Barta's bound for the XY model on a 16-site fragment of the square lattice

For 16 spins 1/2, H = Σ (SᵢˣSⱼˣ + SᵢʸSⱼʸ) over 23 bonds: the path 4–5–…–8, the path 9–10–…–13, 1–2, 1–4, 2–3, 2–5, 3–6, 4–9, 5–10, 6–11, 7–12, 8–13, 9–14, 10–15, 11–16, 14–15, 15–16. Bound the lowest energy E with total Sᶻ = 0, and the step from E to the lowest energy with Sᶻ = 1.

Bounds are rounded outwards (lower ones down, upper ones up) unless marked “about”, and the stars' minima are rounded down. Errors and the step's range come from the printed bounds.

Rotating the sublattice {1,3,5,7,9,11,13,15} by π about z (Marshall) makes every exchange element −1/2, so E ≥ min Hψ/ψ for any ψ > 0 on the 12,870 configurations with 8 spins down. If a counts antiparallel bonds, ψ = 1 has Hψ/ψ = −0.5a. As a is at most 23 and averages 23×2×8×8/(16×15) = 184/15, −11.5 ≤ E ≤ −6.133.

Take ψ = tᵃ with t = 1.12. Exchanging an antiparallel bond's spins adds −½t^(the change in a) to the diagonal energy. The worst configuration at each a:
a | configurations | down spins of the worst | Hψ/ψ
23 | 2 | {1,3,5,7,9,11,13,15} | −½(t⁻² + 8t⁻³ + 4t⁻⁴ + 6t⁻⁵ + 4t⁻⁶) ≥ −7.233
21 | 4 | {1,3,5,8,9,11,12,15} | −½(1 + 2t⁻¹ + 4t⁻² + 6t⁻³ + 3t⁻⁴ + 4t⁻⁵ + t⁻⁶) ≥ −7.465
20 | 16 | {3,4,5,7,9,11,13,15} | −½(t³ + 3t⁻¹ + t⁻² + 5t⁻³ + 5t⁻⁴ + 3t⁻⁵ + 2t⁻⁶) ≥ −7.167
19 | 46 | {2,4,6,8,9,11,12,15} | −½(2 + 5t⁻¹ + 4t⁻² + 8t⁻³) ≥ −7.674
18 | 122 | {1,2,6,7,9,11,13,15} | −½(t² + 2t + 1 + 2t⁻¹ + 5t⁻² + 7t⁻³) ≥ −7.625
17 | 250 | {1,3,5,8,10,11,12,14} | −½(t² + 2t + 2 + 6t⁻¹ + 3t⁻² + 3t⁻³) ≥ −7.690
16 | 558 | {1,2,6,7,9,10,13,15} | −½(t² + 2t + 4 + 6t⁻¹ + 3t⁻²) ≥ −7.622
15 | 1010 | {1,3,6,7,9,10,13,15} | −½(4t² + 2t + 2 + 6t⁻¹ + t⁻²) ≥ −7.706
14 | 1556 | {1,5,6,8,10,11,13,14} | −½(2t² + 8t + 4t⁻¹) ≥ −7.521
13 | 2206 | {3,4,5,6,12,13,14,15} | −½(3t² + 8t + 2) ≥ −7.362
12 | 2362 | {1,2,5,7,10,12,14,15} | −½(2t³ + 2t² + 8t) ≥ −7.140
11 | 1994 | {2,3,9…14} | −½(2t⁴ + 5t² + 4t) ≥ −6.950
10 | 1406 | {1,4,6,7,9,11,12,14} | −½(6t³ + 4t²) ≥ −6.724
9 | 798 | {4…11} | −½(2t⁵ + t⁴ + 2t³ + 3t² + t) ≥ −6.396
8 | 332 | {4,5,6,7,9,10,11,12} | −½(2t⁵ + 2t⁴ + 4t³) ≥ −6.146
7 | 156 | {1,2,4,5,8,9,10,13} | −½(t⁶ + t⁴ + 5t³) ≥ −5.286
6 | 36 | {1,4,7,8,9,12,13,14} | −½(4t⁵ + 2t³) ≥ −4.930
5 | 14 | {1…8} | −½(2t⁶ + 2t⁴ + t²) ≥ −4.175
4 | 2 | {1,2,4,5,9,10,14,15} | −½(2t⁶ + 2t³) ≥ −3.379
So E ≥ −7.706. Raising t worsens the row a = 15, and lowering it a = 17. Numerically, those values of a hold 16% and 8.0% of the true state's weight.

For comparison, a star of d bonds with Sᶻ = m has its lowest level at −Δ/4 − ½√((d+1)²/4 + (Δ² − 1)m²) if |m| ≤ (d − 1)/2, where Δ = 0 is the zz coupling. Its polarized states, at Δd/4, lie higher. H is the sum of the stars of 2, 3 and 4 bonds around {1,3,5,7,9,11,13,15}, with the minima −½√(1.5² − 1×0.5²), −4/4 and −½√(2.5² − 1×0.5²), so E ≥ −3×0.708 − 3×1 − 2×1.225 = −7.574.

The eigenvector certifies −6.77351 ≤ E ≤ −6.77350. Barta's and Rayleigh's bounds, each optimized, with parameters counted after symmetry and errors relative to that upper end:
  tᵃ (1 parameter): −7.701 (14%) and −6.587 (2.8%)
  a factor per bond (14 parameters): −7.470 (10%) and −6.638 (2.0%)
  + pairs at distance 2 (30 parameters, 0.3 s): −7.078 (4.5%) and −6.749 (0.36%)
  + all pairs (56 parameters, 1 s): −6.946 (2.5%) and −6.7678 (0.084%)
Rayleigh's best t is about 1.177, and at its unrounded value Barta's bound is about −7.9.

With 7 spins down, such functions give [−6.813, −6.646]. So by them alone the step lies between −6.813 + 6.7678 = −0.0452 and −6.646 + 6.946 = 0.3, which doesn't even show its sign. That sector's eigenvector certifies [−6.65073, −6.65072], and the two eigenvectors narrow the difference to [0.12277, 0.12279].